Local-energy lower bounds in the S sector of a bulk D⁻ centre with masses 1.25 : 1

Particles 1 and 2 are electrons from different bands, with masses 1.25 and 1, and 3 is a fixed donor. They move in a continuous medium with parabolic bands and 1/r potentials. With ħ = e²/ε = 1,
H = p₁²/2.5 + p₂²/2 − 1/r₁ − 1/r₂ + 1/r₁₂,
where r₁ and r₂ are measured from particle 3.
The S sector has L = 0 and even parity. Its continuum starts at E∞ = −0.625, the 1s energy of the neutral donor (1, 3). Bound the bottom E₁ of its spectrum from below without knowing any higher level, with gaps relative to |E∞|.

Bounds are rounded outwards (lower ones down, upper ones up). Gaps come from the printed numbers, as does the final percentage, which is rounded up.

Barta's inequality. Take φ = exp(−S), which needn't be normalizable. Writing ψ = φf gives ⟨H⟩ = ∫ |φ|² Σᵢ|∇ᵢf|²/(2mᵢ) + ⟨Hφ/φ⟩, so E₁ is at least the infimum of the local energy Hφ/φ = V + Σᵢ(ΔᵢS − |∇ᵢS|²)/(2mᵢ). The poles of the potential V cancel if S's slope in each distance is exactly that pair's reduced mass times its attraction, here 1.25 × 1, 1 × 1 and −(5/9) × 1. That gives S₀ = 1.25r₁ + r₂ − (5/9)r₁₂ and, with θᵢ the angle at particle i,
Hφ/φ = −101/72 + (5/9) cos θ₁ + (5/9) cos θ₂.
This is least on a straight line, since a stationary triangle would need all three cosines' coefficients to share a strict sign. With particle 1, 2 or 3 in the middle it is −101/72, −101/72 or −7/24, so E₁ ≥ −101/72. Dropping the repulsion gives −1.125, which is better. From above, 126 Hylleraas terms reach only −0.624941, so the bound is E₁ ≤ E∞ ≤ −0.62500.

Cubic corrections. Take S = S₀ + P/(ℓ² + r₁² + r₂²) with ℓ = 3, where the cubic P leaves those slopes unchanged wherever two particles meet. Hφ/φ is concave in P, so the best P solves a convex problem. Its terms were dropped one at a time, always the one least missed on a sample of triangles. The table admits them in the reverse order, and gives the best bound so far:
term added | E₁ ≥ | gap/|E∞|
r₁₂² | −101/72 | 1.2
r₂(r₁² − r₁₂²) | −101/72 | 1.2
r₁(r₂² − r₁₂²) | −1.153 | 0.84
r₁³ | −1.126 | 0.80
r₂³ | −0.933 | 0.49
r₁₂³ | −0.919 | 0.47
[r₁r₂(r₁ + r₂ − r₁₂) + r₁₂(r₁² + r₂²)/2] | −0.837 | 0.34
r₂² | −0.821 | 0.31
r₁² | −0.804 | 0.29
r₁₂(r₁² − r₂²) | −0.804 | 0.29
With all the terms, ℓ = 0.6 gives −0.885, ℓ = 1 gives −0.855 and ℓ = 7 gives −0.906.

Certificates. Clearing denominators turns Hφ/φ − E into a polynomial of degree 11, and its Bernstein coefficients are checked to be nonnegative on boxes of size and shape that cover all triangles, however large. With P's coefficients rounded, which can cost a little,
P = 0.65r₁₂² − 0.24r₁(r₂² − r₁₂²) − 0.3r₂(r₁² − r₁₂²) proves E₁ ≥ −1.161;
P = 1.04r₁₂² − 0.416r₁³ − 0.386r₂³ − 0.119r₁(r₂² − r₁₂²) − 0.149r₂(r₁² − r₁₂²) proves E₁ ≥ −0.934;
P = 0.82r₁² + 0.75r₂² + 0.64r₁₂² − 0.84r₁³ − 0.78r₂³ − 0.34r₁₂³ − 0.52r₁(r₂² − r₁₂²) − 0.56r₂(r₁² − r₁₂²) + 0.62[r₁r₂(r₁ + r₂ − r₁₂) + r₁₂(r₁² + r₂²)/2] proves E₁ ≥ −0.809. On a few triangles, the local energy of S₀ compares as follows with that for the last P, whose three parts use the unrounded slopes:
r₁, r₂, r₁₂ | Hφ/φ for S₀ | S's three slopes | V | terms linear in S | quadratic term | Hφ/φ
1, 2, 1 | −1.40 | 1.23, 0.673, −0.281 | −0.50 | 0.81 | −0.99 | −0.68
1, 5, 4 | −1.40 | 1.29, 0.231, 0.0250 | −0.950 | 1.066 | −0.674 | −0.558
2, 1, 1 | −1.40 | 0.887, 0.990, −0.286 | −0.50 | 0.82 | −0.96 | −0.64
2, 3, 4 | −0.53 | 1.13, 0.609, −0.0615 | −0.58 | 0.43 | −0.63 | −0.78
3, 4, 5 | −0.63 | 0.985, 0.500, 0.00944 | −0.3833 | 0.2156 | −0.5213 | −0.6890
4, 5, 1 | −1.40 | 0.988, 0.499, −0.349 | 0.55 | −0.29 | −0.73 | −0.47
5, 2, 4 | −1.06 | 0.428, 1.03, 0.00629 | −0.450 | 0.527 | −0.604 | −0.527
6, 8, 10 | −0.63 | 0.934, 0.406, 0.0320 | −0.19 | 0.08 | −0.46 | −0.57

What holds the cubic bound down at ℓ = 3. The dual optimum (uncertified) is a distribution over the triangles where Hφ/φ is least. Each row merges nearby triangles and shows the heaviest:
weight | r₁, r₂, r₁₂
55% | 1.93, 2.48, 3.86
18% | 0.792, 0.792, ≈ 0 (flat)
8% | infinitely large, as 1.00 : ≈ 0 : 1.00 (flat)
8% | ≈ 0, 1.85, 1.85 (flat)
6% | infinitely large, as ≈ 0 : 1.00 : 1.00 (flat)
4% | infinitely large, as 1.00 : 1.00 : ≈ 0 (flat)
1% | all others

Higher degrees. Take S = S₀ + P/(ℓ² + r₁² + r₂²)ⁿ, with P of degree 2n + 1 and ℓ from a coarse scan:
n | coefficients | ℓ | E₁ ≥ | gap/|E∞| | seconds
1 | 10 | 3 | −0.804 | 0.29 | 0.5
2 | 40 | 2 | −0.6534 | 0.045 | 5
3 | 98 | 2 | −0.62976 | 0.0076 | 40
So −0.62976 ≤ E₁ ≤ −0.62500. That doesn't decide whether electron 2 binds, but any binding is under 0.77% of |E∞|.